Free energy of the hard-core lattice gas on the stacked kagome lattice

The infinite stacked kagome lattice has sites A, B and C in each cell (x,y,z). The bonds are A–A(0,0,1), A–B, A–B(−1,0,0), A–C, A–C(0,−1,0), B–B(0,0,1), B–C, B–C(1,−1,0), C–C(0,0,1) and their translates, where a bare letter means cell 0. Each site holds n = 0 or 1 particles. The Boltzmann weight has a factor (1 − nᵢnⱼ) for each bond and (1/3)^nᵢ for each site. Z sums these weights on a box of N sites with free boundaries. Bound p = lim (ln Z)/N, which is −βf per site.

Bounds are rounded outwards (lower ones down, upper ones up). Gaps and percentages come from the printed numbers.

Label sublattices by z mod 2, and give the states 0, 1 independent probabilities (1, 0) on A, B₀ and C₁; (3/4, 1/4) on B₁ and C₀, which breaks no exclusion. By Gibbs–Bogoliubov, p is at least any state's entropy plus its mean log weight, here 0.1874 + (1/12) ln(1/3), so p ≥ 0.0958.

Order the sites by z, then y, then x, then letter, and write the weight as a product of one factor W per site, which depends on that site and on a few earlier ones, its shield. Summing over the last site turns its W into a number R(shield), and so on backwards, so each site multiplies Z by between min R and max R. Moving a positive factor from some sites in one W to their translates in another leaves p unchanged, and can make R more even. Each site is numbered 0, and its shield 1, 2, … is the first k of its list.
A: B(−1,0,0), C(0,−1,0), A(0,0,−1), C(1,−1,0), C(0,0,−1), B(0,0,−1), A(0,1,−1), B(−1,1,−1), A(1,0,−1), C(−1,0,0), B(0,1,−1), C(2,−1,0)
B: A, C(1,−1,0), B(0,0,−1), C(0,0,−1), A(1,0,−1), C(2,−1,0), A(0,1,−1), C(1,0,−1), B(−1,1,−1), B(1,0,−1), B(0,1,−1), C(−1,0,0)
C: B, A, C(0,0,−1), A(0,1,−1), B(−1,1,−1), C(−1,0,0), C(0,1,−1), B(0,1,−1), C(−1,1,−1), A(−1,1,−1), C(1,−1,0), B(−1,2,−1)
States that break an exclusion within the shield cannot occur, and are left out.

With nothing moved, only the sites that interact with site 0 matter.
A: With the exclusion already obeyed on 1–2, W = (1 − n₀n₁)(1 − n₀n₂)(1 − n₀n₃) · (1/3)^n₀, so R(000) = 1 + 1/3 = 4/3, and otherwise R = 1.
B: W = (1 − n₀n₁)(1 − n₀n₂)(1 − n₀n₃) · (1/3)^n₀, so R(000) = 1 + 1/3 = 4/3, and otherwise R = 1.
C: With the exclusion already obeyed on 1–2, W = (1 − n₀n₁)(1 − n₀n₂)(1 − n₀n₃) · (1/3)^n₀, so R(000) = 1 + 1/3 = 4/3, and otherwise R = 1.
Hence 1 × 1 × 1 ≤ e^(3p) ≤ 4/3 × 4/3 × 4/3, and 0.000 ≤ p ≤ 0.288.

At k = 3, move factors from 3 of A to 0 of A; 1 of A to 0 of B; 2 of A to 0 of C; 3 of B to 0 of B; 2 of C to 0 of A; 1 of C to 0 of B and 3 of C to 0 of C.
A: With the exclusion already obeyed on 1–2, W = (1 − n₀n₁)(1 − n₀n₂)(1 − n₀n₃) · (1/3)^n₀ · (8/9)^(2n₀ − n₁ − n₂ − n₃), so R(000) = 1 + 64/243 = 307/243, R(001) = R(010) = R(100) = 9/8, R(011) = R(101) = 81/64.
B: W = (1 − n₀n₁)(1 − n₀n₂)(1 − n₀n₃) · (1/3)^n₀ · (8/9)^(2n₀) · (5/6)^(n₀ − n₃), so R(000) = 1 + 160/729 = 889/729, R(010) = R(100) = R(110) = 1, and otherwise R = 6/5.
C: With the exclusion already obeyed on 1–2, W = (1 − n₀n₁)(1 − n₀n₂)(1 − n₀n₃) · (1/3)^n₀ · (8/9)^(2n₀ − n₁ − n₂ − n₃), so R(000) = 1 + 64/243 = 307/243, R(001) = R(010) = R(100) = 9/8, R(011) = R(101) = 81/64.
Hence 9/8 × 1 × 9/8 ≤ e^(3p) ≤ 81/64 × 889/729 × 81/64, and 0.078 ≤ p ≤ 0.224.

Next, arbitrary moved factors are optimized for each side separately, the lower one by a local search. The upper bound is then the Markov entropy decomposition, which replaces the entropy per site by that of a site given its shield. Gaps are relative to Δ ≈ 0.185, the midpoint of the best bounds.
k | shield states | p ≥ | p ≤ | gap/Δ | time
3 | 20 | 0.178 | 0.211 | 18% | 0.1 s
4 | 33 | 0.178 | 0.203 | 14% | 0.1 s
5 | 50 | 0.178 | 0.191 | 7.0% | 0.1 s
6 | 88 | 0.1795 | 0.1867 | 3.9% | 0.2 s
8 | 224 | 0.1809 | 0.1864 | 3.0% | 0.3 s
10 | 514 | 0.1841 | 0.1859 | 0.97% | 0.4 s
12 | 1,598 | 0.1842 | 0.1858 | 0.86% | 2 s

Adding C(0,0,−1) for A, A(1,0,−1) for B and B(−1,1,−1) for C at k = 5 divides the gap by 1.9, while adding C(1,−1,0) for A, C(0,0,−1) for B and A(0,1,−1) for C at k = 4 removes 24% of it. The Bethe approximation, 0.1859, lies 0.054% of Δ above the best upper bound. At k = 10, the upper bound is 0.288 with nothing moved, 0.2101 with one-site factors, 0.1863 with pairs and 0.1859 with triples, as with all factors.

The local distribution that attains the k = 12 upper bound has, uncertified, ⟨nᵢ⟩ = 0.121, against 0.083 in the product state. With the weight (1/3)^(nᵢ) changed to w^(nᵢ), w = 10/33 gives p ≤ 0.1745 and w = 11/30 gives p ≤ 0.1976. As p is convex in ln w, with slope ⟨nᵢ⟩, chords to p ≥ 0.1842 prove 0.101 ≤ ⟨nᵢ⟩ ≤ 0.141, averaged over sites. For the entropy s = p − ⟨nᵢ⟩ ln(1/3) that means 0.295 ≤ s ≤ 0.341, out of ln 2 = 0.693.